Temple's inequality for the transverse-field Ising model on a wheel with five spokes

The bonds ⟨ij⟩ are 1–2, 1–5, 1–6, 2–3, 2–6, 3–4, 3–6, 4–5, 4–6, 5–6. With Pauli matrices, H = Σ J ZᵢZⱼ − Σ h Xᵢ. Enclose the lowest eigenvalue E₀ for
  (a) J = 2; h = 1
  (b) J = 1; h = 2

Bounds on energies and overlaps are rounded outwards (lower ones down, upper ones up). Percentages come from the rounded numbers as printed.

(a) No off-diagonal element is positive, so by Perron–Frobenius some ground state is nonnegative and has every symmetry. Up to the site permutations (1 2 3 4 5) and (1 2)(3 5), and flipping all spins, the amplitudes (with their weights) are ψ₁ on ↑↑↑↑↑↑ (2), ψ₂ on ↓↑↑↑↑↑ (10), ψ₃ on ↑↑↑↑↑↓ (2), ψ₄ on ↓↓↑↑↑↑ (10), ψ₅ on ↓↑↓↑↑↑ (10), ψ₆ on ↓↑↑↑↑↓ (10), ψ₇ on ↓↓↓↑↑↑ (10), ψ₈ on ↓↓↑↓↑↑ (10). The weight w counts the configurations that share an amplitude. H is symmetric for the squared norm Σ wψ², and ⟨H⟩ = Σ wψ(Hψ)/Σ wψ². On the amplitudes, H acts as
  (Hψ)₁ = 20ψ₁ − 5ψ₂ − ψ₃
  (Hψ)₂ = −ψ₁ + 8ψ₂ − 2ψ₄ − 2ψ₅ − ψ₆
  (Hψ)₃ = −ψ₁ − 5ψ₆
  (Hψ)₄ = −2ψ₂ + 4ψ₄ − 3ψ₇ − ψ₈
  (Hψ)₅ = −2ψ₂ − 4ψ₅ − ψ₇ − 3ψ₈
  (Hψ)₆ = −ψ₂ − ψ₃ − 4ψ₆ − 2ψ₇ − 2ψ₈
  (Hψ)₇ = −3ψ₄ − ψ₅ − 2ψ₆
  (Hψ)₈ = −ψ₄ − 3ψ₅ − 2ψ₆ − 8ψ₈

Delete row and column 8. What is left maps (1, 1, 4, 1, 2, 4, 2) to (11, −3, −21, −4, −12, −25, −13), so none of its levels is below the smallest entry-by-entry ratio of the second vector to the first (Barta). By interlacing, the second level of these equations is at least β = −13/2. Then ⟨(H − E₀)(H − β)⟩ ≥ 0 gives E₀ ≥ ⟨H⟩ − σ²/(β − ⟨H⟩), for a state of variance σ² with ⟨H⟩ < β (Temple), while E₀ ≤ ⟨H⟩.

ψ = (0, 0, 1, 0, 2, 2, 1, 4) has Hψ = (−1, −6, −10, −7, −21, −19, −6, −42), and
  ⟨ψ|ψ⟩ = 2 + 40 + 40 + 10 + 160 = 252
  ⟨ψ|Hψ⟩ = −20 − 420 − 380 − 60 − 1680 = −2560
  ⟨Hψ|Hψ⟩ = 2 + 360 + 200 + 490 + 4410 + 3610 + 360 + 17640 = 27072
So ⟨H⟩ = −2560/252 = −640/63 ≤ −10.1587 and σ² = 27072/252 − (2560/252)² ≈ 4.2288. In terms of the three sums, Temple's bound is (β⟨ψ|Hψ⟩ − ⟨Hψ|Hψ⟩)/(β⟨ψ|ψ⟩ − ⟨ψ|Hψ⟩), so E₀ ≥ [−(13/2)·(−2560) − 27072]/[−(13/2)·252 + 2560] = −5216/461 ≥ −11.3146.

ψ = (0, 1, 2, 1, 6, 5, 2, 12) has Hψ = (−7, −11, −25, −16, −64, −51, −19, −125), and
  ⟨ψ|ψ⟩ = 10 + 8 + 10 + 360 + 250 + 40 + 1440 = 2118
  ⟨ψ|Hψ⟩ = −110 − 100 − 160 − 3840 − 2550 − 380 − 15000 = −22140
  ⟨Hψ|Hψ⟩ = 98 + 1210 + 1250 + 2560 + 40960 + 26010 + 3610 + 156250 = 231948
So ⟨H⟩ = −22140/2118 = −3690/353 ≤ −10.4532 and σ² = 231948/2118 − (22140/2118)² ≈ 0.2421. Then E₀ ≥ [−(13/2)·(−22140) − 231948]/[−(13/2)·2118 + 22140] ≥ −10.5146. This state's squared overlap with the ground state is at least (β − ⟨H⟩)/(β − E₀) (Eckart), and so by the lower bound at least 0.984.

Hence −10.5146 ≤ E₀ ≤ −10.4532, a gap of 2.5% of the trial energy's depth below the best unsymmetrized configuration (at −8). Numerically (uncertified) E₀ ≈ −10.4693, so the lower bound has 74% of the slack.

(b) Now
  (Hψ)₁ = 10ψ₁ − 10ψ₂ − 2ψ₃
  (Hψ)₂ = −2ψ₁ + 4ψ₂ − 4ψ₄ − 4ψ₅ − 2ψ₆
  (Hψ)₃ = −2ψ₁ − 10ψ₆
  (Hψ)₄ = −4ψ₂ + 2ψ₄ − 6ψ₇ − 2ψ₈
  (Hψ)₅ = −4ψ₂ − 2ψ₅ − 2ψ₇ − 6ψ₈
  (Hψ)₆ = −2ψ₂ − 2ψ₃ − 2ψ₆ − 4ψ₇ − 4ψ₈
  (Hψ)₇ = −6ψ₄ − 2ψ₅ − 4ψ₆
  (Hψ)₈ = −2ψ₄ − 6ψ₅ − 4ψ₆ − 4ψ₈

Delete row and column 8. What is left maps (2, 3, 5, 3, 3, 4, 4) to (−20, −24, −44, −30, −26, −40, −40), so β = −10.

ψ = (1, 2, 3, 2, 3, 3, 2, 4) has Hψ = (−16, −20, −32, −24, −42, −40, −30, −50), and
  ⟨ψ|ψ⟩ = 2 + 40 + 18 + 40 + 90 + 90 + 40 + 160 = 480
  ⟨ψ|Hψ⟩ = −32 − 400 − 192 − 480 − 1260 − 1200 − 600 − 2000 = −6164
  ⟨Hψ|Hψ⟩ = 512 + 4000 + 2048 + 5760 + 17640 + 16000 + 9000 + 25000 = 79960
So ⟨H⟩ = −6164/480 = −1541/120 ≤ −12.8416 and σ² = 79960/480 − (6164/480)² ≈ 1.6749. Then E₀ ≥ [−10·(−6164) − 79960]/[−10·480 + 6164] = −4580/341 ≥ −13.4311.

ψ = (4, 7, 10, 8, 13, 12, 9, 16) has Hψ = (−50, −88, −128, −98, −168, −158, −122, −206), and
  ⟨ψ|ψ⟩ = 32 + 490 + 200 + 640 + 1690 + 1440 + 810 + 2560 = 7862
  ⟨ψ|Hψ⟩ = −400 − 6160 − 2560 − 7840 − 21840 − 18960 − 10980 − 32960 = −101700
  ⟨Hψ|Hψ⟩ = 5000 + 77440 + 32768 + 96040 + 282240 + 249640 + 148840 + 424360 = 1316328
So ⟨H⟩ = −101700/7862 ≤ −12.9356 and σ² = 1316328/7862 − (101700/7862)² ≈ 0.0984. Then E₀ ≥ [−10·(−101700) − 1316328]/[−10·7862 + 101700] ≥ −12.9692. This state's squared overlap with the ground state is at least 0.988.

Hence −12.9692 ≤ E₀ ≤ −12.9356, a gap of 0.38% of the trial energy's depth below the best unsymmetrized configuration (at −4). Numerically E₀ ≈ −12.9424, so the lower bound has 80% of the slack.